Bound states of a waveguide junction with four leads

· · · · A →
· · B · C ·
← D E F G H
· I J K · ·
· ↓ · L → ·

The lettered columns are 1, 1, 2, 1 and 1 wide, and the rows, from the top, 2, 1, 2, 2 and 2 high. Each arrow continues its row or column to infinity. With hard walls, bound the eigenvalues λₙ of −∇² below the continuum.

Bounds are rounded outwards (lower ones down, upper ones up). Gaps and binding energies come from the printed numbers.

The leads are 1 and 2 wide, so the continuum's edge is π²/4 = 2.467401. Hersch's method gives each shared border its own number p, and adds p∫ψ² over that border to the energy on one side and −p∫ψ² on the other, which changes nothing in total. Each piece then separates into intervals with these Robin coefficients at their ends (∞ at walls), and λ₁ is at least the lowest piece's level. The table gives each interval's two coefficients and its ground state, with rounded constants and coordinates measured within the piece, and adds up the exact levels, each rounded down.

piece | x ends: ground state | y ends: ground state | level ≥
A | (∞, 1.23): sin(2.10x) | (−1.86, ∞): sinh(1.86(2−y)) | 4.412 − 3.452 = 0.960
B | (∞, ∞): sin(πx) | (−3, ∞): sinh(2.98(1−y)) | 9.869 − 8.909 = 0.960
C | (∞, ∞): sin(πx) | (−2.98, 1.86): cosh(2.98(1−y) + 0.73) | 9.869 − 8.902 = 0.967
D | (1.23, −0.56): sinh(0.124x + 0.10) | (0.42, ∞): sin(0.987(2−y)) | −0.016 + 0.973 = 0.957
E | (0.56, 0.09): cos(0.756x − 0.64) | (−0.08, 3): sin(0.619(2−y) + 0.20) | 0.571 + 0.383 = 0.954
F | (−0.09, 1): sin(0.471(2−x) + 0.44) | (0.13, ∞): sin(0.860(2−y)) | 0.221 + 0.740 = 0.961
G | (−1, 1.45): sinh(0.936(1−x) + 0.77) | (∞, 2.98): sin(1.36y) | −0.876 + 1.841 = 0.965
H | (−1.45, ∞): sinh(1.22(1−x)) | (∞, ∞): sin(πy/2) | −1.478 + 2.467 = 0.989
I | (∞, −0.66): sin(0.976x) | (2.98, −0.42): sin(0.102y + 0.034) | 0.953 + 0.010 = 0.963
J | (0.66, −0.21): cos(0.520x − 0.90) | (∞, 0.08): sin(0.833y) | 0.270 + 0.694 = 0.964
K | (0.21, ∞): sin(0.900(2−x)) | (0.77, −0.13): sin(0.390y + 0.47) | 0.810 + 0.152 = 0.962
L | (∞, 1.23): sin(1.19x) | (∞, −0.77): sinh(0.672y) | 1.408 − 0.452 = 0.956

The lead at I, with p = −2.98, has π² − 2.98² ≥ 0.989 and the leads at A, D and L, with p = −1.23, have π²/4 − 1.23² ≥ 0.954. So λ₁ ≥ 0.954.

Cutting off a lead 1.5 widths down with a Robin wall of coefficient κ leaves a tail that costs at least its threshold minus κ². So λₙ is at least the smaller of that and the cut region's n-th level, which finite elements bound by Lehmann–Goerisch. The same functions, with tails that decay at the rate κ, give upper bounds. Binding is the edge minus the upper bound.

n | widest lead's κ | lower | upper | binding/edge | gap/binding
1 | 1.19 | 1.05081 | 1.05082 | 57.4% | 0.00071%
2 | 0.5556 | 2.15844 | 2.15858 | 12.5% | 0.045%
3 | 0.3195 | 2.36513 | 2.36524 | 4.14% | 0.11%

Neumann cuts at the arrows' tails (Robin ones in narrower leads) leave level 4 at or above 2.685, so exactly three levels lie below the edge. The maps give the trial probabilities in percent (uncertified), with the sign of ψ, or ± where both signs matter.

n = 1, with 1% in the leads:
 ·  ·  · <1  ·
 · <1  · <1  ·
 7 19 25  1 <1
 4 17 25  ·  ·
 ·  ·  1  ·  ·

n = 2, with 17% in the leads:
  ·   ·   ·  <1   ·
  ·  <1   ·  <1   ·
−12 −10  ±2  <1  <1
 −1  ±2 +27   ·   ·
  ·   · +29   ·   ·

n = 3, with 19% in the leads:
  ·   ·   ·  <1   ·
  ·  <1   ·  <1   ·
 −9  −3 +34 +12  +2
 −4  −4  ±5   ·   ·
  ·   ·  −8   ·   ·